Weighted clusters for the spin-1/2 ring-exchange model on a six-coordinated hexagonal net, J = (1, 1), K = 0.3

Spins 1/2 sit on an infinite six-coordinated hexagonal net. Its 3D cell has three sites (A1 to A3), and A2(1,0,0) is A2 shifted by (1,0,0) cells. Each cell's nine bonds form two symmetry classes:
class 1, J₁ = 1: A1–A2, A1–A2(1,0,0), A1–A3(0,0,−1), A1–A3(0,−1,−1), A2–A3, A2–A3(−1,−1,0) (making a connected net)
class 2, J₂ = 1: A1–A1(0,0,1), A2–A2(0,0,1), A3–A3(0,0,1) (making chains)
H = Σ J Sᵢ·Sⱼ + K Σ R counts each bond once, with K = 0.3 and ħ = 1. Each cell has a term R on the rings A1–A1(0,0,1)–A3(0,−1,0)–A2(1,0,0), A1–A1(0,0,1)–A3–A2, A1–A2–A2(0,0,−1)–A3(0,0,−1), A1–A2–A3–A3(0,0,−1), A1–A2(1,0,0)–A2(1,0,−1)–A3(0,−1,−1) and A1–A2(1,0,0)–A3(0,−1,0)–A3(0,−1,−1). It is the cyclic permutation of the four spins plus its inverse. Bound the ground-state energy per site, e.

Bounds are rounded outwards (lower ones down, upper ones up). Unless stated otherwise, gaps and percentages come from the printed numbers.

Let c₁, c₂ be the means of ⟨S·S⟩ over each class and r that of ⟨R⟩ over the rings. Then e = 2c₁ + c₂ + 0.6 r. One bond has S·S = −3/4, 1/4 at total spin 0, 1, with levels −0.75, 0.25. R lies between −2 and 2. Term by term, e ≥ −3 × 0.75 − 2 × 0.6 = −3.4500.

Any state bounds e from above. These repeat a unit along the given cell vectors, perhaps with commuting or disjoint gates on top, so that interval arithmetic can evaluate them on the infinite lattice.
optimized unit | repeated by | e ≤
six unentangled spins | (1,0,0) (0,1,0) (0,0,2) | −0.75 + 10⁻⁶
one 12-site cluster | (1,0,0) (0,1,0) (0,0,4) | −0.8371
two 12-site clusters joined by six 4-site gates | (1,2,0) (1,0,2) (1,0,−2) | −0.8807

For Anderson's cluster bound, spread one cell's total couplings, 6 for c₁, 3 for c₂ and 1.8 for r, over the matching terms in a cluster, to make an operator W. Averaged over its symmetry copies, ⟨W⟩ = 3e in the ground state, so e ≥ λ/3 for its lowest eigenvalue λ. The weights can be tuned, and other terms added with weights that cancel over equivalent places, since neither changes that average. These are six of 48 clusters tried with tuned weights, each the best trade-off of bound and simplicity in its size range, except III, picked as a weaker contrast:
I, a square with two of its 14 neighbours: A1, A2, A3, A1(0,0,1), A2(0,0,1), A3(0,0,−1)
II, a square with four of its 14 neighbours: A1, A2, A3, A1(0,0,1), A2(0,0,1), A3(0,0,−1), A2(0,0,−1), A3(0,0,1)
III, a class-2 bond with six of its ten neighbours: A1, A1(0,0,1), A1(0,0,−1), A1(0,0,2), A2, A3, A2(1,0,0), A3(0,−1,0)
IV, A1 with its six neighbours and four further sites: A1, A1(0,0,1), A1(0,0,−1), A2, A2(1,0,0), A3(0,0,−1), A3(0,−1,−1), A3, A2(0,0,−1), A3(0,−1,0), A2(1,0,−1)
V, A1 with its six neighbours and six further sites: A1, A1(0,0,−1), A1(0,0,1), A3(0,0,−1), A2, A2(1,0,0), A3(0,−1,−1), A3, A2(0,0,−1), A2(1,0,−1), A3(0,−1,0), A3(0,0,−2), A2(0,0,1)
VI, a class-2 bond with its ten neighbours and four further sites: A1, A1(0,0,1), A1(0,0,−1), A1(0,0,2), A2, A3, A2(1,0,0), A3(0,−1,0), A2(0,0,1), A3(0,0,−1), A2(1,0,1), A3(0,−1,−1), A2(0,0,−1), A3(0,0,1), A2(1,0,−1), A3(0,−1,1)

The table has certified lower bounds on e, with the number of free weights in brackets. The gap is from a row's best bound to the best trial state's energy, relative to 1.0307, that state's depth below the infinite-temperature energy 0.15.
cluster | sites | bonds by class | equal weights | tuned weights | added pair terms | added four-site terms | gap | seconds
I | 6 | 5+3 | −1.3525 | −1.2476 (4) | −1.2032 (5) | −1.1914 (11) | 30% | 0.1
II | 8 | 7+5 | −1.2445 | −1.1677 (7) | −1.1677 (11) | −1.1677 (59) | 28% | 0.3
III | 8 | 6+3 | −1.7450 | −1.6419 (2) | none free | none free | 74% | 0.2
IV | 11 | 12+6 | −1.2107 | −1.0705 (4) | −1.0543 (8) | −1.0416 (34) | 16% | 2
V | 13 | 14+8 | −1.1374 | −1.0496 (13) | −1.0321 (31) | not run | 15% | 5
VI | 16 | 18+11 | −1.1279 | −1.0233 (10) | −1.0022 (23) | not run | 12% | 31
On VI, tuned weights close 42% of the gap from −1.1279 and added pair terms 8.5%. The 6 sites of I beat the 8 of III by 0.4505.

Number the sites of VI from 1 to 16. Each row's terms share its weight evenly.
for | terms | equal weight | mean in a ground state of that W | tuned weight
c₁ | 1–5, 1–7, 2–6, 2–8 | 4/3 | −0.038 | 2.5
c₁ | 1–10, 1–12, 2–9, 2–11 | 4/3 | −0.114 | 1.98
c₁ | 3–13, 3–15, 4–14, 4–16 | 4/3 | −0.293 | 0.29
c₁ | 5–6, 7–8 | 2/3 | −0.334 | 0.68
c₁ | 9–14, 10–13, 11–16, 12–15 | 4/3 | −0.401 | 0.55
c₂ | 1–2 | 3/11 | −0.334 | 1.16
c₂ | 1–3, 2–4 | 6/11 | −0.073 | 0.82
c₂ | 5–9, 6–10, 7–11, 8–12 | 12/11 | −0.349 | 0.53
c₂ | 5–13, 6–14, 7–15, 8–16 | 12/11 | −0.252 | 0.49
r | 1–2–6–5, 1–2–8–7 | 9/35 | −0.397 | 0.39
r | 2–4–14–9, 2–4–16–11, 3–1–10–13, 3–1–12–15 | 18/35 | −0.977 | 0.36
r | 1–5–6–10, 1–7–8–12, 2–9–5–6, 2–11–7–8 | 18/35 | −0.577 | 0.56
r | 1–5–13–10, 1–7–15–12, 2–9–14–6, 2–11–16–8 | 18/35 | −0.670 | 0.49
Equal weights let c₁ be −0.401 on 9–14 but −0.038 on the equivalent 1–5. Tuning gives these two terms the weights 0.14 and 0.63, and both means become −0.254 in a mixture of the tuned W's lowest states. For total Sᶻ = 0, 1, 2, 3, 4, W's lowest levels are −3.0697, −3.0539, −3.0539, −3.0316, −2.9107, and no other sector goes below the least of them. With these rounded weights, interval Cholesky factorization proves W ≥ −3.0697, so e ≥ −1.0233.

That optimum still tells apart operators that the lattice makes equivalent. Added terms equalize the sets (a), (b) and (c) in turn, each the best of up to four tried, using seven of the 13 further free weights.
set | added terms | mean just before its turn | weight
(a) | S·S on 1–14, 1–16, 2–13, 2–15 | −0.189 | 0.387
(a) | S·S on 3–6, 3–8, 4–5, 4–7 | −0.291 | −0.272
(a) | S·S on 9–10, 11–12 | −0.312 | −0.115
(b) | S·S on 1–6, 1–8, 2–5, 2–7 | 0.169 | −0.801
(b) | S·S on 1–13, 1–15, 2–14, 2–16 | 0.180 | −0.196
(b) | S·S on 3–10, 3–12, 4–9, 4–11 | 0.205 | 0.242
(b) | S·S on 5–10, 6–9, 7–12, 8–11 | 0.201 | 0.755
(c) | S·S on 1–9, 1–11, 2–10, 2–12 | 0.178 | −0.62
(c) | S·S on 3–5, 3–7, 4–6, 4–8 | 0.201 | 0.219
(c) | S·S on 5–14, 6–13, 7–16, 8–15 | 0.201 | 0.401
The 13 earlier weights are now 2.393, 2.067, 0.271, 0.637, 0.632, 1.028, 0.974, 0.554, 0.444, 0.336, 0.348, 0.547, 0.569. With this rounding, W ≥ −3.0149, so e ≥ −1.0050, a gain of 0.0183. With unrounded weights, the three steps bring 48.3%, 37.3% and 14.4% of the gain. The table's −1.0022 comes from a separate certificate, with all 23 free weights tuned to seven decimals.

The best lower bound is the table's entry for VI with added pair terms, whose certificate isn't printed. So −1.0022 ≤ e ≤ −0.8807, which is 0.1307 to 0.2522 below the unentangled state's −0.75. Diagonalizing 18 sites with periods (1,1,−2) (1,0,2) (0,1,2) gives an uncertified −0.9475.
uncertified mean | optimum of cluster VI | best trial state | difference × coefficient in e
c₁ | −0.2539 | −0.2660 | −0.0242
c₂ | −0.2692 | −0.3097 | −0.0405
r | −0.3751 | −0.0651 | 0.1860
The last column adds up to 0.1213, which differs from cluster VI's gap of 0.1215 owing to rounding.

Retuning cluster V, without added terms, at other values of K gives these bounds, beside its uncertified means:
K | e ≥ | c₁ | c₂ | r
−0.3 | −1.1589 | −0.33 | −0.28 | 0.38
−0.1 | −1.0360 | −0.34 | −0.32 | 0.23
0.1 | −0.9781 | −0.32 | −0.34 | 0.05
0.5 | −1.3183 | −0.18 | −0.12 | −0.84
0.7 | −1.7009 | −0.10 | −0.07 | −1.01
1.1 | −2.5293 | −0.09 | −0.04 | −1.05
Used as a trial state at another K, the original ground state has energy e + (2r)(K − 0.3), which can't be below that row's bound. Since e ≤ −0.8807, K = 0.7 gives r ≥ (−1.7009 + 0.8807)/0.8 ≥ −1.026 and K = −0.1 gives r ≤ (−1.0360 + 0.8807)/(−0.8) ≤ 0.195.